Casimir bounds for a Heisenberg magnet on a triangle with a tail

Site i has spin sᵢ and spin vector Sᵢ (ħ = 1). Enclose the lowest eigenvalue E₀ of
  (a) H = 3S₁·S₂ + 3S₁·S₃ + 3S₂·S₃ + 4S₃·S₄, with all spins 1/2
  (b) H = S₁·S₂ + S₁·S₃ + S₂·S₃ + S₃·S₄, with all spins 1/2
  (c) H = S₁·S₂ + S₁·S₃ + S₂·S₃ + S₃·S₄, with all spins 1
  (d) H = 2S₁·S₂ + 2S₁·S₃ + 2S₂·S₃ + S₃·S₄, with all spins 1/2

(a) Giving each term its own lowest eigenvalue, E₀ ≥ −39/4. Larger blocks can do better, and the addition of angular momenta solves some of them.

If the spins of two groups of sites add up to p ≥ q, the scalar product of their spin vectors is at least −q(p + 1). Allowing stars (a site with some of its neighbours), write H as the sum of the left sides in
  3S₁·S₂ ≥ −3·(1/2)·(3/2) = −9/4
  S₃·S₄ ≥ −(1/2)·(3/2) = −3/4
  3S₃·(S₁ + S₂ + S₄) ≥ −3·(1/2)·(5/2) = −15/4
The shared terms add up: 1 + 3 = 4 for S₃·S₄. So E₀ ≥ −27/4 = −6.75.

Over all pairs of a group with total spin S, Σ Sᵢ·Sⱼ = [S(S+1) − Σ sᵢ(sᵢ+1)]/2. Allowing fully connected groups, write H as the sum of the left sides in
  4S₃·S₄ ≥ −4·(1/2)·(3/2) = −3
  3[S₁·S₂ + S₁·S₃ + S₂·S₃] ≥ 3(3/4 − 3·(3/4))/2 = −9/4
So E₀ ≥ −21/4 = −5.25.

For an upper bound, take the state with
  the singlets S₁·S₂ = S₃·S₄ = −3/4
A bond between separate factors of the state gives ⟨Sᵢᶻ⟩⟨Sⱼᶻ⟩. This gives ⟨H⟩ = 3·(−3/4) + 4·(−3/4) = −21/4 = −5.25. The bounds meet, so E₀ = −21/4 = −5.25.

(b) Term by term, E₀ ≥ −3.

Allowing stars, write H as the sum of the left sides in
  S₁·S₂ ≥ −3/4
  S₃·(S₁ + S₂ + S₄) ≥ −(1/2)·(5/2) = −5/4
So E₀ ≥ −2.

Allowing fully connected groups, write H as the sum of the left sides in
  S₃·S₄ ≥ −3/4
  S₁·S₂ + S₁·S₃ + S₂·S₃ ≥ (3/4 − 3·(3/4))/2 = −3/4
So E₀ ≥ −3/2 = −1.5.

For an upper bound, take the state with
  the singlets S₁·S₂ = S₃·S₄ = −3/4
This gives ⟨H⟩ = −3/4 − 3/4 = −3/2 = −1.5. The bounds meet, so E₀ = −3/2 = −1.5.

(c) Term by term, E₀ ≥ −8.

Allowing stars, write H as the sum of the left sides in
  S₁·S₂ ≥ −1·2 = −2
  S₃·(S₁ + S₂ + S₄) ≥ −1·4 = −4
So E₀ ≥ −6.

Allowing fully connected groups, write H as the sum of the left sides in
  S₃·S₄ ≥ −2
  S₁·S₂ + S₁·S₃ + S₂·S₃ ≥ (0 − 3·2)/2 = −3
So E₀ ≥ −5.

For an upper bound, take the state with
  the singlets S₁·S₂ = S₃·S₄ = −2
This gives ⟨H⟩ = −2 − 2 = −4.

Hence −5 ≤ E₀ ≤ −4, a gap of 25% of the trial energy's depth below the spectrum's mean (at 0). Numerically (uncertified) E₀ ≈ −4.0000, so the lower bound has all of the slack.

(d) Term by term, E₀ ≥ −21/4.

Allowing stars, write H as the sum of the left sides in
  S₁·(S₂ + S₃) ≥ −(1/2)·2 = −1
  S₂·(S₁ + S₃) ≥ −1
  S₃·(S₁ + S₂ + S₄) ≥ −(1/2)·(5/2) = −5/4
Here 1 + 1 = 2 for S₁·S₂, S₁·S₃, S₂·S₃. So E₀ ≥ −13/4 = −3.25.

Allowing fully connected groups, write H as the sum of the left sides in
  S₃·S₄ ≥ −(1/2)·(3/2) = −3/4
  2[S₁·S₂ + S₁·S₃ + S₂·S₃] ≥ 2(3/4 − 3·(3/4))/2 = −3/2
So E₀ ≥ −9/4 = −2.25.

For an upper bound, take the state with
  the singlets S₁·S₂ = S₃·S₄ = −3/4
This gives ⟨H⟩ = 2·(−3/4) − 3/4 = −9/4 = −2.25. The bounds meet, so E₀ = −9/4 = −2.25.